Proving the ground-state spin of a tetrahedral d⁵ complex as the hopping varies

The cluster has eight orbitals and 11 electrons, with model parameters in eV:
- ion A: orbitals xz, yz, xy, z² and x²−y² at ε = −9, with xz, yz and xy raised by 1.5; U = 3, J = 0.5
- ligand L: orbitals xz, yz and xy at ε = 0; no interaction
Each atom has Σ εᵢnᵢ + U Σ nᵢ↑nᵢ↓, plus Kanamori's (U − 5J/2)nᵢnⱼ − 2J Sᵢ·Sⱼ + J(c†ᵢ↑c†ᵢ↓cⱼ↓cⱼ↑ + h.c.) for each pair of its orbitals. The hopping −t Σσ (c†ᵢσ cⱼσ + h.c.) has t = 0.8 for A(xz)–L(xz), A(yz)–L(yz) and A(xy)–L(xy). Ligand orbitals are named after the d orbitals whose symmetry they share.

Let H(λ) be this Hamiltonian with every hopping multiplied by λ. E(S) is the finite model's lowest energy with 11 electrons and total spin S. Which spin is lowest at each point of 1 ≤ λ ≤ 2?

Lower bounds are rounded down, intervals where the spin is proved are rounded inwards, and those that contain a crossing outwards. Percentages come from the printed intervals.

Values on a grid prove nothing in between, but each E is a minimum of functions linear in λ, and so is concave. It therefore lies above the chord through any two lower bounds, between their points, and below the straight line ⟨H(λ)⟩ of any one trial state, whose slope is that state's hopping energy per unit λ. The lower bounds below come from verified Cholesky factorizations (the numbers of multiplets are 1008 for S = 1/2 and 56 for S = 5/2; 1.2 s in all), and the lines from the lowest state at each point, rounded upwards.

λ | E(1/2) ≥ | line above E(1/2) | E(5/2) ≥ | line above E(5/2) | other spins ≥
1 | −25.2330 | −22.9031 − 2.3298λ | −26.0152 | −25.0429 − 0.9722λ | −25.2217
1.55 | −26.6358 | −22.3921 − 2.7378λ | −26.6540 | −24.5928 − 1.3297λ | −26.2863
1.563 | −26.6715 | −22.3804 − 2.7453λ | −26.6713 | −24.5819 − 1.3367λ | −26.3136
2 | −27.9207 | −21.9991 − 2.9607λ | −27.3021 | −24.2214 − 1.5402λ | −27.2772

The lines above E(5/2) from λ = 1 and 1.55 meet at λ ≈ 1.259, at a height of −26.2669. The nearest rival chord, under E(1/2), is at −25.8936 there and clears both ends too, so S = 5/2 on that whole interval. Between λ = 2 and 1.563, the chord under E(5/2) minus the line −21.9991 − 2.9607λ above E(1/2) goes from 0.6184 to −0.0446259, which gives S = 1/2 from 2 down to 1.593. The points were chosen one at a time, each near the middle of a long stretch that was still open. Using every interval's chords and the lines from its two ends, they decide this much:

point added | proved | share of the range left open
1 and 2 | S = 5/2 on (1, 1.46); S = 1/2 on (1.64, 2) | 18%
1.55 | S = 5/2 on (1, 1.5618); S = 1/2 on (1.5642, 2) | 0.24%
1.563 | S = 5/2 on (1, 1.56276); S = 1/2 on (1.563, 2) | 0.024%

The sextet and the doublet cross somewhere in 1.56276 ≤ λ ≤ 1.56300. At λ = 1.563 their lines' slopes are −1.3367 and −2.7453, so raising λ favours the doublet.